Confining the equilibrium size of ¹A₁ in two electrons on four charges 1/2 (right-angled pyramid)

Two electrons move in the continuum around fixed point charges: X(2), X(3) and X(4) are each a distance R from X(1), in three perpendicular directions. In atomic units Ĥ = h₁ + h₂ + 1/r₁₂ + C/R, with h = −∇²/2 − (1/2)/r_X(1) − (1/2)/r_X(2) − (1/2)/r_X(3) − (1/2)/r_X(4). Here C/R is the centres' exact repulsion, so C is 3·(1/4)/1 + 3·(1/4)/1.414 ≈ 1.280. The point group is C3v, with X(1) at (0, 0, −0.43)R, X(2) at (0.82, 0, 0.14)R, X(3) at (−0.41, 0.71, 0.14)R and X(4) at (−0.41, −0.71, 0.14)R. E(R) is the lowest level in ¹A₁ (totally symmetric). Where is its minimum, with the shape held fixed?

Bounds are rounded outwards (lower ones down, upper ones up), C is rounded down in the bound for small R, and each chord's constant term comes from its rounded slope. Gaps and percentages come from the printed numbers, and the gaps are rounded up.

At each size, h is replaced by certified lower bounds on its levels, and 1/r₁₂ by the smaller (Q r₁₂ Q)⁻¹ on a set Q of orbital pairs. That is Bazley's lower bound on E, and it also gives a ρ below the next level. A normalized ψ of K correlated Gaussians gives the upper bound λ, with residual r = (Ĥ − λ)ψ. For a shift c that makes Ĥ + c positive, (Ĥ − E)(Ĥ − ρ)/(Ĥ + c) ≥ 0. This weighted form of Temple's inequality puts E within the gap μ(ρ + c)/(ρ − λ) of λ, for a certified μ ≥ ⟨r|(Ĥ + c)⁻¹|r⟩, rounded up far enough to cover the rounding of λ. An uncertified scan with a small basis locates the well and guides the choice of sizes. At R = 1.68, where ρ = −0.312 and c = 1.888:

K | λ | weighted gap
8 | −0.5879 | 0.00353·1.576/0.2759 ≤ 0.0202
16 | −0.58917 | 0.000556·1.576/0.27717 ≤ 0.00317
32 | −0.589351 | 7.48×10⁻⁵·1.576/0.277351 ≤ 0.000426
64 | −0.5893765 | 7.26×10⁻⁶·1.576/0.2773765 ≤ 0.0000413
128 | −0.58937880 | 9.40×10⁻⁷·1.576/0.27737880 ≤ 0.00000535

The well's lowest upper bound is U = −0.58937880, at R = 1.68. Other sizes, each with its own c, can do with fewer Gaussians where they lie well above that:

R | Bazley | ρ | K | λ | weighted gap | best lower bound L | seconds
0.5 | 0.2578 | 0.819 | 8 | 0.2874 | 0.00584·3.759/0.5316 ≤ 0.0413 | 0.2578 | 8.6
1.1 | −0.5398 | −0.148 | 16 | −0.52099 | 0.000540·2.369/0.37299 ≤ 0.00343 | −0.52442 | 10
1.52 | −0.6005 | −0.287 | 64 | −0.5863072 | 7.01×10⁻⁶·1.701/0.2993072 ≤ 0.0000399 | −0.5863471 | 24
1.64 | −0.6021 | −0.308 | 128 | −0.58922260 | 9.05×10⁻⁷·1.602/0.28122260 ≤ 0.00000516 | −0.58922776 | 58
1.668 | −0.6019 | −0.311 | 128 | −0.58936882 | 9.07×10⁻⁷·1.592/0.27836882 ≤ 0.00000519 | −0.58937401 | 58
1.68 | −0.6017 | −0.312 | 128 | −0.58937880 | 9.40×10⁻⁷·1.576/0.27737880 ≤ 0.00000535 | −0.58938415 | 57
1.688 | −0.6016 | −0.314 | 128 | −0.58936871 | 8.80×10⁻⁷·1.578/0.27536871 ≤ 0.00000505 | −0.58937376 | 66
1.715 | −0.6011 | −0.317 | 128 | −0.58924003 | 9.18×10⁻⁷·1.567/0.27224003 ≤ 0.00000529 | −0.58924532 | 57
1.85 | −0.5976 | −0.330 | 64 | −0.5867275 | 7.57×10⁻⁶·1.468/0.2567275 ≤ 0.0000433 | −0.5867708 | 21
2.6 | −0.5549 | −0.386 | 16 | −0.54623 | 0.000587·1.152/0.16023 ≤ 0.00423 | −0.55046 | 8.1
5.5 | −0.3989 | −0.362 | 8 | −0.3957 | 0.00384·0.646/0.0337 ≤ 0.0737 | −0.3989 | 7.2
12 | −0.2933 | −0.284 | 8 | −0.2899 | 0.00426·0.75/0.0059 ≤ 0.5416 | −0.2933 | 7.3

Scaling lengths by R turns R²Ĥ into a kinetic energy plus R times a fixed potential, so R²E is concave and lies above its chords. Between sizes a and b, R²(E − U) is therefore at least its own chord less |U|(R − a)(b − R). Give each size with L > U the reach w = R√((L − U)/|U|), rounded down. By Cauchy–Schwarz, E stays above U between two sizes whose reaches add up to more than the step between them:

R | L − U | w | w + next w, against the step
0.5 | 0.84717880 | 0.599 | 0.964 > 0.6
1.1 | 0.06495880 | 0.365 | 0.474 > 0.42
1.52 | 0.00303170 | 0.109 | 0.1352 > 0.12
1.64 | 0.00015104 | 0.0262 | 0.03095 > 0.028
1.668 | 0.00000479 | 0.00475 | —
1.68 | −0.00000535 | no reach | —
1.688 | 0.00000504 | 0.00493 | 0.03073 > 0.027
1.715 | 0.00013348 | 0.0258 | 0.1488 > 0.135
1.85 | 0.00260800 | 0.123 | 0.791 > 0.75
2.6 | 0.03891880 | 0.668 | 3.788 > 2.9
5.5 | 0.19047880 | 3.12 | 11.62 > 6.5
12 | 0.29607880 | 8.5 | —

For small R, uniting the centres and dropping the electrons' repulsion (1s², charge 2) gives E ≥ −4 + 1.2803/R, which is at least 0.26 up to R = 0.3. Its reach there is 0.36, and 0.959 > 0.2 joins it to R = 0.5. For large R, the lowest level of h is above −0.2519 at R = 12 and never falls on stretching (Lieb and Simon), so from there on E ≥ −0.5038 > U. Over all R, then, E is lowest between R = 1.668 and 1.688 (±0.60%). The chords there, rounded down to R²E ≥ 1.65554549 − 1.97560912R and 1.66518217 − 1.98134524R, keep E above −0.5893876 and −0.5893844, so that minimum is in [−0.5893876, −0.58937880]. The minimum is between 0.33937880 and 0.3393876 below separated centres with one 1s electron on a charge 1/2 and one 1s electron on another charge 1/2 (−1/8 − 1/8 = −0.25), a depth known to ±0.0013%. Other ways of breaking up, or of changing shape, may lie lower. Bazley's bounds alone first exceed U at R = 1.1 and 2.6, going outwards.